The Hartree–Fock weight in 2-phenylpyridine, from energy moments

2-Phenylpyridine, C₁₁H₉N, has the SMILES c1ccc(-c2ccccn2)cc1, whose order numbers its heavy atoms. It is held planar, with these (y, z) in Å: C1 (−0.12, 3.50), C2 (−1.31, 2.76), C3 (−1.27, 1.37), C4 (−0.04, 0.68), C5 (−0.04, −0.81), C6 (1.15, −1.57), C7 (1.07, −2.96), C8 (−0.18, −3.57), C9 (−1.31, −2.74), N10 (−1.25, −1.41), C11 (1.14, 1.44), C12 (1.10, 2.83). Hydrogens lie on the outer bisectors, with C–H = 1.09 Å. Ĥ is the Coulomb Hamiltonian of 8 of its 12 valence π electrons (74 electrons in all are frozen) in 8 orbitals: π₃² π₄² π₅² π₆² of Hartree–Fock (RHF) in 6-31G, and the lowest 4 of the 6 virtual π combinations closest to the STO-3G space. Its rounded integrals define a finite-basis problem, not the continuum one. Energies are in mEh, with totals counted from E(RHF) = −476.065 Eh. The Fock levels are π₃ −391 (27% on C7), π₄ −374 (25% on C6), π₅ −333 (27% on C2), π₆ −299 (18% each on C1 and C4), π₇ 162 (20% on C5), π₈ 206 (31% on C9), π₉ 241 and π₁₀ 276 (21% on C1). Percentages are uncertified weights of orbitals on atoms and, below, of vectors in excitations i → a of the RHF determinant (only the largest are listed).

ψ is the lowest of 1764 ¹A′ states (in Cs), with energy E₀. Bound w = |⟨Φ|ψ⟩|², for the RHF determinant Φ, from its Lanczos coefficients a_k (diagonal) and b_k, which encode its energy moments, and a sharp floor under the second level. Bounds are rounded outwards. Widths are taken from the printed bounds; other table entries, intermediate steps and diagnostics use unrounded values.

As exceptions, (V/D)², the share of the variance and the share of the slack come from the printed numbers.

The second ¹A′ level (49% π₆ → π₇), rounded down, is β = 240. A verified Cholesky factorization of Ĥ − β plus a rank-one term proves that only ψ lies below it (this step needs the whole matrix, and is not timed below). So w is Φ's whole weight below 240. These are the heaviest excitations in ψ, each with the norm V and mean energy D of its part of ĤΦ, and the first-order weight (V/D)² (all uncertified):
excitation | coupling V | energy D | (V/D)² | weight in ψ
π₅² → π₉² | 81 | 663 | 0.015 | 0.013
π₄² → π₈² | 61 | 762 | 0.0064 | 0.0067
π₅ π₆ → π₇ π₉ | 51 | 631 | 0.0065 | 0.0063
π₃ π₆ → π₇ π₁₀ | 52 | 875 | 0.0035 | 0.0062
π₆² → π₇² | 37 | 561 | 0.0043 | 0.0054

Their V² make up 30% of the variance, b₁² = 236.62². With a₁ = 0, Cantelli's inequality gives w ≥ 240²/(240² + 236.62²) ≈ 0.507. Next, a₂ = 803.41, so the Ritz values are 401.705 ∓ √(401.705² + 236.62²) = −64.51 and 867.92. As E₀ is below the first, averaging (Ĥ − 867.92)² in Φ gives w ≤ (236.62² + 867.92²)/932.43² ≈ 0.931 (Gauss). For the other side, the pivots of the Lanczos matrix minus β start from d₁ = −240, with d₂ = 803.41 − 240 + 236.62²/240 = 796.7. Closing the chain with a* = β + b₂²/d₂ = 240 + 354.13²/796.7 = 397.4 makes β an eigenvalue, with the levels −88.4, 240 and 1049.2 (Gauss–Radau) and the lowest eigenvector (1, −0.3734, 0.2722). No spectrum with these moments has less weight below β (Chebyshev–Markov–Stieltjes), so w ≥ 1/(1 + 0.3734² + 0.2722²) ≈ 0.824.

Repeating this for 7 steps (12 ms to find a_k and b_k), the lowest levels also enclose E₀ (Lehmann, Ritz). The last column uses the uncertified w = 0.90351:
k | a_k | b_k | d_k | a* | E₀ ≥ | E₀ ≤ | w ≥ | w ≤ | width/(1 − w)
1 | 0 | 237 | −240 | 7 | −233.3 | 0 | 0.507 | 1 | 5.1
2 | 803 | 354 | 797 | 397 | −88.4 | −64.5 | 0.824 | 0.931 | 1.1
3 | 1309 | 549 | 911 | 571 | −75.5 | −71.4 | 0.886 | 0.912 | 0.27
4 | 1444 | 658 | 874 | 735 | −73.63 | −72.70 | 0.8986 | 0.9059 | 0.076
5 | 1761 | 608 | 1026 | 600 | −73.17 | −72.99 | 0.9024 | 0.9041 | 0.018
6 | 1779 | 811 | 1179 | 798 | −73.079 | −73.038 | 0.90329 | 0.90373 | 0.0046
7 | 1577 | 731 | 779 | 926 | −73.065 | −73.053 | 0.90344 | 0.90359 | 0.0016

At k = 3, 67% of the slack is in the lower bound, whose spectrum puts 0.046 at 240. The true second level has 0.00018, and the heaviest excited levels have 0.0057 at 455 (26% π₃ → π₁₀), 0.023 at 525 (9.2% π₃ π₄ → π₇²) and 0.0049 at 776 (21% π₄ π₅ → π₈ π₉), uncertified. Lowering β to 83 or −10 would leave w ≥ 0.836 or 0.619. Knowing E₀ = −73.06 would give Eckart's w ≥ 240/313.06 ≈ 0.766, and Gordon's w ≤ 1/(1 + (73.06/236.62)²) ≈ 0.913, and then [0.889, 0.906] at k = 2, [0.9010, 0.9039] at k = 3 and [0.90296, 0.90360] at k = 4.